Onsager's bound for Rf¹¹⁺

In atomic units and in the continuum, 93 electrons around a fixed charge 104 have H = Σ (pᵢ²/2 − 104/rᵢ) + Σ 1/rᵢⱼ, with 4278 pairs. Bound the lowest energy E.

Final and intermediate bounds are rounded outwards (lower ones down, upper ones up), with their coefficients rounded in the safe direction. Gaps and percentages come from the printed numbers.

1. Bare shells. The repulsion is positive and can be dropped. The levels −5408/n², with 2n² places each, fill as 2, 8, 18, 32, 33, so E ≥ −5408·(2 + 8/4 + 18/9 + 32/16 + 33/25) ≥ −50410.

2. Screened shells. Let v = δ/(e^(δr) − 1). Lowering the centrifugal 1/r² to v² + δv makes −104v solvable (Eckart), with levels −(104/n − nδ/2)²/2 for all ℓ < n. Once n²δ ≥ 208 a level counts as 0, which is higher. Their filled sum is at least
S = −(104 − δ/2)² − 4(52 − δ)² − 9(104/3 − 3δ/2)² − 16(26 − 2δ)² − (33/2)(20.8 − 5δ/2)² = −50402.56 + 4836δ − 1533δ²/8.
A cloud with potential Q(1/r − v) turns p²/2 − 104/r into Q/104 of the screened operator plus 1 − Q/104 of the bare one, and each is filled separately.

3. Onsager's inequality. The kernel (1 − e^(−μr))/r < 1/r is positive definite, and completing its square about a potential u(r)/r with u(0) = 0 gives Σ 1/rᵢⱼ ≥ Σ u(rᵢ)/rᵢ − ½∫(u′² + u″²/μ²)dr − 93μ/2. For u = Q(1 − rv) the integral term is Q²(δ + δ³/(5μ²))(15 − π²)/36, and (15 − π²)/36 < 1/7. The best μ/δ is near (4Q²/3255)^(1/3). Here and below, the rows show the best Q from a scan of integers, and a few others.
Q = 46, μ = 1.4δ: E ≥ (23/52)S − (29/52)·50410 − (2116/7 + 2116/(35·1.4²) + 93·1.4/2)δ ≥ −50410 + 1740δ − 84.76δ², at least −41490 for δ = 10.
Q = 69, μ = 1.8δ: E ≥ (69/104)S − (35/104)·50410 − (4761/7 + 4761/(35·1.8²) + 93·1.8/2)δ ≥ −50410 + 2402δ − 127.2δ², at least −39080 for δ = 9.4.
Q = 93, μ = 2.2δ: E ≥ (93/104)S − (11/104)·50410 − (8649/7 + 8649/(35·2.2²) + 93·2.2/2)δ ≥ −50410 + 2935δ − 171.4δ², at least −37850 for δ = 8.6.
Q = 104, μ = 2.4δ: E ≥ S − (10816/7 + 10816/(35·2.4²) + 93·2.4/2)δ ≥ −50410 + 3125δ − 191.7δ², at least −37680 for δ = 8.2.

4. A trial state. For this bound, take the filling 1s² 2p⁶ 2s² 3d¹⁰ 3s² 3p⁶ 4f¹⁴ 4s² 4p⁶ 4d¹⁰ 5g¹⁸ 5s² 5p⁶ 5d⁷, which needn't be the atom's own. Average over determinants and drop exchange. By Newton's theorem each pair repels by at most ⟨1/r⟩ of its later member, so each subshell sees a point charge Z* and can be hydrogenic. Within a nodeless one there is a further factor 1 − C(4n, 2n)/16ⁿ, at most 5/8 for 1s, 0.73 for 2p, 0.78 for 3d, 0.81 for 4f and 0.83 for 5g. Some combination of hydrogenic 3d, 4d and 5d is orthogonal to the 3d and 4d already chosen, and serves as 5d with energy at most −Z*²/50; likewise for 2s, 3s, 3p, 4s, 4p, 4d, 5s and 5p.
1s²: Z* = 104 − 5/16 = 103.6875, energy −2·103.6875²/2 ≤ −10751
2p⁶: Z* = 104 − 2 − 2.5·0.73 = 100.175, energy −6·100.175²/8 ≤ −7526
2s²: Z* = 104 − 8 − 0.5 = 95.5, energy −2·95.5²/8 ≤ −2280
3d¹⁰: Z* = 104 − 10 − 4.5·0.78 = 90.49, energy −10·90.49²/18 ≤ −4549
3s²: Z* = 104 − 20 − 0.5 = 83.5, energy −2·83.5²/18 ≤ −774
3p⁶: Z* = 104 − 22 − 2.5 = 79.5, energy −6·79.5²/18 ≤ −2106
4f¹⁴: Z* = 104 − 28 − 6.5·0.81 = 70.735, energy −14·70.735²/32 ≤ −2189
4s²: Z* = 104 − 42 − 0.5 = 61.5, energy −2·61.5²/32 ≤ −236
4p⁶: Z* = 104 − 44 − 2.5 = 57.5, energy −6·57.5²/32 ≤ −619
4d¹⁰: Z* = 104 − 50 − 4.5 = 49.5, energy −10·49.5²/32 ≤ −765
5g¹⁸: Z* = 104 − 60 − 8.5·0.83 = 36.945, energy −18·36.945²/50 ≤ −491
5s²: Z* = 104 − 78 − 0.5 = 25.5, energy −2·25.5²/50 ≤ −26
5p⁶: Z* = 104 − 80 − 2.5 = 21.5, energy −6·21.5²/50 ≤ −55
5d⁷: Z* = 104 − 86 − 3 = 15, energy −7·15²/50 ≤ −31
The sum is −32398, and rounding up, E ≤ −32390.

Result: −37680 ≤ E ≤ −32390. Relative to the trial state's total binding, 32390, the gaps are 55.6% (no repulsion) and 16.3% (Onsager). Screening with Q = 104 closes 70.6% of the first gap.

Uncertified slack: at Q = 104 and δ = 8.2 the true one-particle levels are 1s² −4990, 2s² −959, 2p⁶ −954, 3s² −250, 3p⁶ −245, 3d¹⁰ −234, 4s² −46, 4p⁶ −42, 4d¹⁰ −33, 4f¹⁴ −18, 5s² −0.045, with 31 left near zero. They sum to about −22858, against S ≈ −23632, so step 2 loses 774. A numerical mean field with exchange gives −34304, which is 1914 below the trial bound. That leaves 2602 of the gap 5290 to Onsager's step and that estimate's own error.

Second case. Onsager's bound for Rg¹⁸⁺. 93 electrons around a fixed charge 111 have H = Σ (pᵢ²/2 − 111/rᵢ) + Σ 1/rᵢⱼ, with 4278 pairs.

1. Bare shells. The levels −12321/(2n²), with 2n² places each, fill as 2, 8, 18, 32, 33, so E ≥ −(12321/2)·(2 + 8/4 + 18/9 + 32/16 + 33/25) ≥ −57420.

2. Screened shells. Their filled sum is at least
S = −(111 − δ/2)² − 4(111/2 − δ)² − 9(37 − 3δ/2)² − 16(111/4 − 2δ)² − (33/2)(22.2 − 5δ/2)² = −57415.86 + 10323δ/2 − 1533δ²/8.

3. One kernel for everything. The kernel w = 1/r − v has a positive Fourier transform (Mathieu's inequality), and w(0) = δ/2. So the w-energy of 93 unit charges and a central −Q, self-energies included, isn't negative: Σ 1/rᵢⱼ ≥ QΣ w(rᵢ) − (93 + Q²)δ/4.
Q = 46: E ≥ (46/111)S − (65/111)·57420 − (93/4 + 2116/4)δ ≥ −57420 + 1586δ − 79.42δ², at least −49510 for δ = 10.
Q = 63: E ≥ (21/37)S − (16/37)·57420 − (93/4 + 3969/4)δ ≥ −57420 + 1914δ − 108.8δ², at least −49010 for δ = 8.8.
Q = 93: E ≥ (31/37)S − (6/37)·57420 − (93/4 + 8649/4)δ ≥ −57420 + 2139δ − 160.6δ², at least −50300 for δ = 6.7.

4. Onsager's inequality. The kernel (1 − e^(−μr))/r < 1/r is positive definite, and completing its square about a potential u(r)/r with u(0) = 0 gives Σ 1/rᵢⱼ ≥ Σ u(rᵢ)/rᵢ − ½∫(u′² + u″²/μ²)dr − 93μ/2. The best μ/δ is near (4Q²/3255)^(1/3).
Q = 46, μ = 1.4δ: E ≥ (46/111)S − (65/111)·57420 − (2116/7 + 2116/(35·1.4²) + 93·1.4/2)δ ≥ −57420 + 1740δ − 79.42δ², at least −47890 for δ = 11.
Q = 69, μ = 1.8δ: E ≥ (23/37)S − (14/37)·57420 − (4761/7 + 4761/(35·1.8²) + 93·1.8/2)δ ≥ −57420 + 2402δ − 119.2δ², at least −45320 for δ = 10.
Q = 93, μ = 2.2δ: E ≥ (31/37)S − (6/37)·57420 − (8649/7 + 8649/(35·2.2²) + 93·2.2/2)δ ≥ −57420 + 2935δ − 160.6δ², at least −44020 for δ = 9.1.
Q = 106, μ = 2.4δ: E ≥ (106/111)S − (5/111)·57420 − (11236/7 + 11236/(35·2.4²) + 93·2.4/2)δ ≥ −57420 + 3156δ − 183.0δ², at least −43820 for δ = 8.6.

5. A trial state.
1s²: Z* = 111 − 5/16 = 110.6875, energy −2·110.6875²/2 ≤ −12251
2p⁶: Z* = 111 − 2 − 2.5·0.73 = 107.175, energy −6·107.175²/8 ≤ −8614
2s²: Z* = 111 − 8 − 0.5 = 102.5, energy −2·102.5²/8 ≤ −2626
3d¹⁰: Z* = 111 − 10 − 4.5·0.78 = 97.49, energy −10·97.49²/18 ≤ −5280
3s²: Z* = 111 − 20 − 0.5 = 90.5, energy −2·90.5²/18 ≤ −910
3p⁶: Z* = 111 − 22 − 2.5 = 86.5, energy −6·86.5²/18 ≤ −2494
4f¹⁴: Z* = 111 − 28 − 6.5·0.81 = 77.735, energy −14·77.735²/32 ≤ −2643
4s²: Z* = 111 − 42 − 0.5 = 68.5, energy −2·68.5²/32 ≤ −293
4p⁶: Z* = 111 − 44 − 2.5 = 64.5, energy −6·64.5²/32 ≤ −780
4d¹⁰: Z* = 111 − 50 − 4.5 = 56.5, energy −10·56.5²/32 ≤ −997
5g¹⁸: Z* = 111 − 60 − 8.5·0.83 = 43.945, energy −18·43.945²/50 ≤ −695
5s²: Z* = 111 − 78 − 0.5 = 32.5, energy −2·32.5²/50 ≤ −42
5p⁶: Z* = 111 − 80 − 2.5 = 28.5, energy −6·28.5²/50 ≤ −97
5d⁷: Z* = 111 − 86 − 3 = 22, energy −7·22²/50 ≤ −67
The sum is −37789, and rounding up, E ≤ −37780.

Result: −43820 ≤ E ≤ −37780. Relative to the trial state's total binding, 37780, the gaps are 52.0% (no repulsion), 29.7% (Onsager, one kernel) and 16.0% (Onsager). Screening with Q = 106 closes 69.2% of the first gap.

Uncertified slack: at Q = 106 and δ = 8.6 the true one-particle levels are 1s² −5714, 2s² −1120, 2p⁶ −1114, 3s² −308, 3p⁶ −303, 3d¹⁰ −291, 4s² −70, 4p⁶ −65, 4d¹⁰ −55, 4f¹⁴ −40, 5s² −7.6, 5p⁶ −5.4, 6s² −2.1, 5d¹⁰ −1.8, 6p⁶ −1.7, 7s² −1.0, 6d⁵ −0.98. They sum to about −27423, against (106/111)S − (5/111)·57420 ≈ −28561, so step 2 loses 1138. A numerical mean field with exchange gives −39975, which is 2195 below the trial bound. That leaves 2707 of the gap 6040 to Onsager's step and that estimate's own error.